Is there a gap in a qubit chain with the moves 001 ↔ 010 and 101 ↔ 110?

Each site of an infinite chain has the states |0⟩, |1⟩, and H = Σhᵢ, where hᵢ acts on 3 consecutive sites as P₁ + 2P₂, with orthogonal projectors on
P₁: 3|001⟩ − 2|010⟩
P₂: |101⟩ − 2|110⟩
Bound Δ, the infimum of the positive spectrum over all finite defects and domain walls between zero-energy states.

All bounds are rounded outwards (lower ones down, upper ones up). The percentage width comes from the printed bounds, as does the percentage after “at least”, which is rounded down.

The moves conserve the count N(1). Up to period 3, the repeating patterns on which no term acts are 0 and 1.

Upper bounds. H maps a finite defect in such patterns only to other shapes and positions of it, and any positive level among these is at least Δ (z is the Bloch phase per step, tried at ±1). A search of hundreds of defects for low levels gave these examples:
- …111 0 111… only hops, in steps of 1. On it 5H = 10 − 4z − 4z⁻¹. At z = 1 this is 2/5.
- …000 1 000… only hops, in steps of 1. On it 13H = 13 − 6z − 6z⁻¹. At z = 1 this is 1/13.

On 4 sites, h₁+h₂ splits the strings on which it acts into connected classes:
0001 0010 0100: [[9,−6,0], [−6,13,−6], [0,−6,4]]/13, eigenvalues 0, 7/13, 19/13
0011 0101 0110 (and 1 more with this spectrum): [[45,−30,0], [−30,46,−52], [0,−52,104]]/65, characteristic polynomial x(65x² − 195x + 122), eigenvalues 0, 0.889, 2.11
1011 1101 1110: [[2,−4,0], [−4,10,−4], [0,−4,8]]/5, eigenvalues 0, 6/5, 14/5

On 5 sites, h₁+h₂+h₃ has these lowest classes:
00001 00010 00100 01000: [[9,−6,0,0], [−6,13,−6,0], [0,−6,13,−6], [0,0,−6,4]]/13, characteristic polynomial x(x − 1)(169x² − 338x + 97), eigenvalues 0, (13 − 6√2)/13, 1, (13 + 6√2)/13
00011 00101 00110 01001 01010 01100: [[45,−30,0,0,0,0], [−30,91,−52,−30,0,0], [0,−52,149,0,−30,0], [0,−30,0,65,−30,0], [0,0,−30,−30,66,−52], [0,0,0,0,−52,104]]/65, eigenvalues 0.0284, 0.455, 0.995, 1.43, …
00111 01011 01101 01110: [[45,−30,0,0], [−30,46,−52,0], [0,−52,130,−52], [0,0,−52,104]]/65, characteristic polynomial x(325x³ − 1625x² + 2352x − 1012), eigenvalues 0, 0.811, 1.35, 2.83
10001 10010 10100 11000: [[45,−30,0,0], [−30,65,−30,0], [0,−30,46,−52], [0,0,−52,104]]/65, characteristic polynomial x(845x³ − 3380x² + 3941x − 1226), eigenvalues 0, 0.496, 1.37, 2.13
10011 10101 10110 11001 11010 11100: [[45,−30,0,0,0,0], [−30,72,−52,−52,0,0], [0,−52,130,0,−52,0], [0,−52,0,149,−30,0], [0,0,−52,−30,150,−52], [0,0,0,0,−52,104]]/65, eigenvalues 0.0224, 0.746, 1.16, 2.05, …

Lower bounds. Let εₘ be the least nonzero level of m consecutive terms with open ends. Terms more than 2 apart commute, so their products are ≥ 0, and ‖h‖ ≤ 2. Squaring the block and adding its translates, as Knabe did, then gives Δ ≥ (mεₘ − 2² × 2)/(m − 2), which no length below makes positive. More flexibly, a semidefinite program makes Σᵢⱼhᵢhⱼ/(m − |i − j|) − γΣhᵢ/m + Y⊗1 − 1⊗Y ≥ 0 on the block, where Y acts on the excited states of m − 1 terms, within each class of strings that they connect. Over all translates Y cancels and only distant products are missing, so H² ≥ γH and Δ ≥ γ.
m | largest matrix | εₘ ≥ | in the class of | unknowns in Y | γ | seconds
3 | 6 | 0.0224 | 10011 | 12 | fails (≈ −1.4) | 0.03
4 | 10 | 0.0239 | 100111 | 66 | 0.0716 | 0.07
5 | 20 | 0.0239 | 1001111 | 260 | 0.0769230 | 0.1
6 | 35 | 0.0239 | 10011111 | – | not run | 0.02
7 | 70 | 0.0238 | 100111111 | – | not run | 0.04
8 | 126 | 0.0238 | 1001111111 | – | not run | 0.09
9 | 252 | 0.0238 | 10011111111 | – | not run | 0.2

What mattered at m = 5. Each version of that inequality is limited by a worst block state (uncertified), whose products at distance 0, 1, … add up to about the best γ, in units of its energy. With Y = 0 it has 34, 4, 54, 7, 1% of its energy on successive terms, whereas Y forces equal shares.
version | % of its energy in the leading parts of h | products by distance | γ
Y = 0 | P₁: 52, P₂: 48 | 1.479, −0.100, −2.261, 0.012, 0.001 | none
no products beyond distance 2 | P₁: 97, P₂: 3 | 1.0344, −0.5043, −0.4584 | 0.0715
full | P₁: 100 | 1.0000, −0.9231, ≈0, ≈0, ≈0 | 0.0769230

So 0.0769230 ≤ Δ ≤ 1/13, a width of under 0.001% of the upper bound. The level ε₉ ≤ 0.0239, with 28, 4, 60, 7, 1, <1, ≈0, ≈0, ≈0% of its energy on successive terms, lies at least 68% below Δ: the ends put it inside the bulk gap.